Ising model on the flattened diamond lattice: how to share the energy among clusters

The infinite flattened diamond lattice has sites (0,0,0), (1,1,1), repeated with periods (0,0,4), (2,0,2) and (0,2,2), with metric R² = 7x² + 7y² + z². Each site has a spin σ = ±1, and H = Σ J σᵢσⱼ − Σ h σᵢ, counting each pair once, with couplings labelled by symmetry class.

class | R² | example | pairs per site
1 | 15 | (0,0,0) to (1,1,1) | 2
2 | 16 | (0,0,0) to (0,0,4) | 1
3 | 23 | (0,0,0) to (−1,1,3) | 2

Bound the ground-state energy per site, E₀, for (J₁, J₂, J₃, h) = (4, 1, 1, 17), (8, 7, 2, 36) and (3, 1, −1, 7).

With spatial averages M = ⟨σ⟩ and C = ⟨σᵢσⱼ⟩, the energy per site is E = 2J₁C₁ + J₂C₂ + 2J₃C₃ − hM. If a cluster's energy ε averages to E over its symmetry images, then E₀ ≥ min ε. Equal shares divide each coefficient by the number of such terms in the cluster. Optimized shares, from a linear program, move weight between terms that are congruent under the lattice's symmetries. Consistent marginals also allow differences of congruent products that are not in H, which average to zero too. Every bound is checked exactly on all states. The clusters need not be nested, and a site's letter also stands for its value.

sites | cluster | terms in M, C₁, C₂, C₃ | states up to symmetry
6 | a (1,1,−3), b (2,0,−2), c (0,2,−2), d (0,0,0), e (2,2,0), f (1,1,1) | 6, 4, 1, 4 | 21
7 | a (1,1,−3), b (0,0,0), c (2,2,0), d (1,1,1), e (2,0,2), f (0,2,2), g (1,1,5) | 7, 4, 2, 4 | 42
8 | a (0,0,0), b (1,1,1), c (2,0,2), d (0,2,2), e (1,−1,3), f (−1,1,3), g (0,0,4), k (1,1,5) | 8, 8, 2, 5 | 88
11 | a (1,1,−3), b (2,0,−2), c (0,2,−2), d (0,0,0), e (2,2,0), f (1,1,1), g (2,0,2), k (0,2,2), l (0,0,4), m (2,2,4), o (1,1,5) | 11, 8, 6, 8 | 420
12 | a (1,1,−3), b (2,0,−2), c (0,2,−2), d (1,−1,−1), e (−1,1,−1), f (0,0,0), g (1,1,1), k (2,0,2), l (0,2,2), m (1,−1,3), o (−1,1,3), p (0,0,4) | 12, 13, 6, 8 | 1120

The 6-site cluster can be checked by hand. The table below lists its states up to symmetry, with their sums of the terms in M, C₁, C₂, C₃, and their energies.
For (4, 1, 1, 17), equal shares for (M, C₁, C₂, C₃) are (−17/6, 2, 1, 1/2), which gives ε₁ ≥ −44/3. Adding −(3/2)(a + f) + (3/4)(b + c + d + e), which averages to 0, gives ε₁′ ≥ −28/3.
For (8, 7, 2, 36), equal shares are (−6, 4, 7, 1), which gives ε₂ ≥ −31. Adding −5(a + f) + (5/2)(b + c + d + e), which averages to 0, gives ε₂′ ≥ −21.
For (3, 1, −1, 7), equal shares are (−7/6, 3/2, 1, −1/2), which gives ε₃ ≥ −9.

abcdef | sums of its terms | 6ε₁ | 6ε₁′ | ε₂ | ε₂′ | 6ε₃
++++++ | 6, 4, 1, 4 | −36 | −36 | −9 | −9 | −12
+++++− | 4, 0, −1, 0 | −74 | −56 | −31 | −21 | −34
++++−+ | 4, 2, 1, 2 | −32 | −41 | −7 | −12 | −10
++++−− | 2, 2, −1, −2 | −22 | −13 | −13 | −8 | 4
+++−−+ | 2, 0, 1, 0 | −28 | −46 | −5 | −15 | −8
+++−−− | 0, 4, −1, −4 | 30 | 30 | 5 | 5 | 42
++−++− | 2, −2, −1, 2 | −58 | −49 | −25 | −20 | −44
++−+−+ | 2, 0, 1, 0 | −28 | −46 | −5 | −15 | −8
++−+−− | 0, 0, −1, 0 | −6 | −6 | −7 | −7 | −6
++−−−+ | 0, −2, 1, −2 | −24 | −51 | −3 | −18 | −6
++−−−− | −2, 2, −1, −2 | 46 | 37 | 11 | 6 | 32
+−−++− | 0, −4, −1, 4 | −42 | −42 | −19 | −19 | −54
+−−+−− | −2, −2, −1, 2 | 10 | 1 | −1 | −6 | −16
+−−−−+ | −2, −4, 1, −4 | −20 | −56 | −1 | −21 | −4
+−−−−− | −4, 0, −1, 0 | 62 | 44 | 17 | 7 | 22
−++++− | 2, −4, 1, −4 | −88 | −52 | −25 | −5 | −32
−+++−− | 0, −2, 1, −2 | −24 | 3 | −3 | 12 | −6
−++−−− | −2, 0, 1, 0 | 40 | 58 | 19 | 29 | 20
−+−+−− | −2, 0, 1, 0 | 40 | 58 | 19 | 29 | 20
−+−−−− | −4, 2, 1, 2 | 104 | 113 | 41 | 46 | 46
−−−−−− | −6, 4, 1, 4 | 168 | 168 | 63 | 63 | 72

For (4, 1, 1, 17), take σ = −1 only where x ≡ 1 mod 2 (2-site cell). Its moments (M, C₁, C₂, C₃) are (0, −1, 1, −1), so E₀ ≤ −9. The table gives a lowest state of each cluster under equal shares, and its lower bounds. Gaps, in brackets, are relative to the ordering energy (a uniformly random configuration’s energy minus this one’s), 9. An entry “same” repeats the bound to its left.

sites | lowest state | equal | optimized | marginals
6 | −++++− | −44/3 (63%) | −28/3 (3.7%) | same
7 | +++−+++ | −134/7 (113%) | −28/3 (3.7%) | same
8 | +−++++−+ | −23/2 (28%) | −28/3 (3.7%) | −9
11 | −++++−++++− | −184/11 (86%) | −28/3 (3.7%) | −9
12 | ++++++−++−−+ | −125/13 (6.8%) | −9 | same

So E₀ = −9. On 6 sites equal shares pick −++++−, which, averaged over the cluster's symmetries, gives ⟨b⟩ = 1 but ⟨a⟩ = −1, although these are congruent. On 8 sites optimized shares still allow ++−−++−+ (2/3) and −++++++− (1/3), which give ⟨ace⟩ = −1 but ⟨abe⟩ = 1/3.

For (8, 7, 2, 36), take σ = −1 only where z ≡ 0, 2 mod 5 (10-site cell). Its moments are (1/5, −3/5, −3/5, 1/5), so E₀ ≤ −101/5. Gaps, in brackets, are relative to the ordering energy, 101/5.

sites | lowest state | equal | optimized | marginals
6 | +++++− | −31 (53%) | −21 (4.0%) | same
7 | +++−+++ | −313/7 (121%) | −21 (4.0%) | same
8 | +−++++−+ | −29 (44%) | −21 (4.0%) | −101/5
11 | −++++−++++− | −323/11 (45%) | −21 (4.0%) | −101/5
12 | +−−+++−++−−+ | −809/39 (2.7%) | −101/5 | same

So E₀ = −101/5. On 8 sites optimized shares still allow ++−−++−+ (2/3) and −++++++− (1/3), which give ⟨bceg⟩ = 1 but ⟨abce⟩ = −1/3.

For (3, 1, −1, 7), take σ = −1 only where z ≡ 0 mod 3 (6-site cell). Its moments are (1/3, −1/3, −1/3, 1), so E₀ ≤ −20/3. Gaps, in brackets, are relative to the ordering energy, 20/3.

sites | lowest state | equal | optimized | marginals
6 | +−−++− | −9 (35%) | same | same
7 | +++−+++ | −14 (110%) | −9 (35%) | same
8 | +−++++−+ | −19/2 (43%) | −20/3 | same
11 | +−−++−++−−+ | −106/11 (45%) | −9 (35%) | −20/3
12 | +−−++−−++−−+ | −92/13 (6.2%) | −20/3 | same

So E₀ = −20/3. On 7 sites equal shares pick +++−+++, which gives ⟨d⟩ = −1 but ⟨a⟩ = 1. On 11 sites optimized shares still allow +−−++−++−−+ (1/2) and −++−−+−−++− (1/2), which give ⟨dg⟩ = 1 but ⟨bd⟩ = −1.

The linear programs for the two largest clusters took 0.2 s on 11 sites and 0.6 s on 12 sites.